A sum of squares for two coupled anharmonic coordinates

(a) A particle in two dimensions has H = −∇² + V with V = 9x⁴ + 2y⁴ + xy²/4 + y²/4 (ħ²/2m = 1). E₀ is its lowest energy. Enclose E₀ between a sum of squares and a Gaussian.
(b) As in (a), with V = 9x⁴ + 2y⁴ + xy²/4 + y²/2.
(c) As in (a), with V = 9x⁴ + 2y⁴ + xy²/4 + 9y².

Bounds are rounded outwards (lower ones down, upper ones up). Gaps and percentages come from the rounded numbers as printed.

(a) For any real vector field W, H = ΣAᵢ†Aᵢ + U with Aᵢ = ∂ᵢ + Wᵢ and U = V + div W − |W|². So E₀ ≥ min U.

W = (3x/2, 3y/2) has div W = 3 and |W|² = 9x²/4 + 9y²/4, so
  U = 9x⁴ + 2y⁴ + xy²/4 − 9x²/4 − 2y² + 3
    = 9(x² − 11/72)² + 2(y² + x/16 − 1/2)² + (63/128)(x + 8/63)² + 3067/1344
and E₀ ≥ 3067/1344 > 2.28.

W = (2x, y) has div W = 3 and |W|² = 4x² + y², so
  U = 9x⁴ + 2y⁴ + xy²/4 − 4x² − 3y²/4 + 3
    = 9(x² − 1/4)² + 2(y² + x/16 − 3/16)² + (63/128)(x + 1/21)² + 265/112
and E₀ ≥ 265/112 > 2.36.

W = (2x, 4y/3) has div W = 10/3 and |W|² = 4x² + 16y²/9, so
  U = 9x⁴ + 2y⁴ + xy²/4 − 4x² − 55y²/36 + 10/3
    = 9(x² − 13/54)² + 2(y² + x/16 − 55/144)² + (125/384)(x + 11/75)² + 1357/540
and E₀ ≥ 1357/540 > 2.51.

Upper bound. Let ψ² be Gaussian with variances (α, β) and mean (x₀, 0), so that its kinetic energy is 1/(4α) + 1/(4β). Here ⟨V⟩ = 9x₀⁴ + 54x₀²α + 27α² + 6β² + x₀β/4 + β/4. With α = 1/6, β = 1/4 and x₀ = 0, E₀ ≤ (3/2 + 1) + (3/4 + 3/8 + 1/16) = 59/16 < 3.69.

So 2.51 ≤ E₀ ≤ 3.69, a gap of 33% of the zero-point energy. Numerically (uncertified) E₀ ≈ 3.612. On the same scale the lower bounds 2.28, 2.36 and 2.51 miss it by 37%, 35% and 31%, and the upper by 2.2%.

(b) W = (3x/2, 3y/2) has div W = 3 and |W|² = 9x²/4 + 9y²/4, so
  U = 9x⁴ + 2y⁴ + xy²/4 − 9x²/4 − 7y²/4 + 3
    = 9(x² − 11/72)² + 2(y² + x/16 − 7/16)² + (63/128)(x + 1/9)² + 461/192
and E₀ ≥ 461/192 > 2.40.

W = (2x, 3y/2) has div W = 7/2 and |W|² = 4x² + 9y²/4, so
  U = 9x⁴ + 2y⁴ + xy²/4 − 4x² − 7y²/4 + 7/2
    = 9(x² − 1/4)² + 2(y² + x/16 − 7/16)² + (63/128)(x + 1/9)² + 367/144
and E₀ ≥ 367/144 > 2.54.

Upper bound. Here ⟨V⟩ = 9x₀⁴ + 54x₀²α + 27α² + 6β² + x₀β/4 + β/2. With α = 1/6, β = 1/4 and x₀ = 0, E₀ ≤ (3/2 + 1) + (3/4 + 3/8 + 1/8) = 15/4 = 3.75.

So 2.54 ≤ E₀ ≤ 3.75, a gap of 33% of the zero-point energy. Numerically (uncertified) E₀ ≈ 3.681. On the same scale the lower bounds 2.40 and 2.54 miss it by 35% and 31%, and the upper by 1.9%.

(c) W = (5x/2, 5y/2) has div W = 5 and |W|² = 25x²/4 + 25y²/4, so
  U = 9x⁴ + 2y⁴ + xy²/4 − 25x²/4 + 11y²/4 + 5
    = 9(x² − y²/6 − 25/72)² + (7/4)(y² − 1/12)² + 3(xy + y/24)² + 383y²/192 + 281/72
and E₀ ≥ 281/72 > 3.90.

W = (2x, 3y) has div W = 5 and |W|² = 4x² + 9y², so
  U = 9x⁴ + 2y⁴ + xy²/4 − 4x² + 5
    = 9(x² − 17/72)² + 2(y² + x/16)² + 31x²/128 + 2591/576
and E₀ ≥ 2591/576 > 4.49.

Upper bound. Here ⟨V⟩ = 9x₀⁴ + 54x₀²α + 27α² + 6β² + x₀β/4 + 9β. With α = 1/6, β = 1/6 and x₀ = 0, E₀ ≤ (3/2 + 3/2) + (3/4 + 1/6 + 3/2) = 65/12 < 5.42.

So 4.49 ≤ E₀ ≤ 5.42, a gap of 17% of the zero-point energy. Numerically (uncertified) E₀ ≈ 5.355. On the same scale the lower bounds 3.90 and 4.49 miss it by 27% and 16%, and the upper by 1.2%.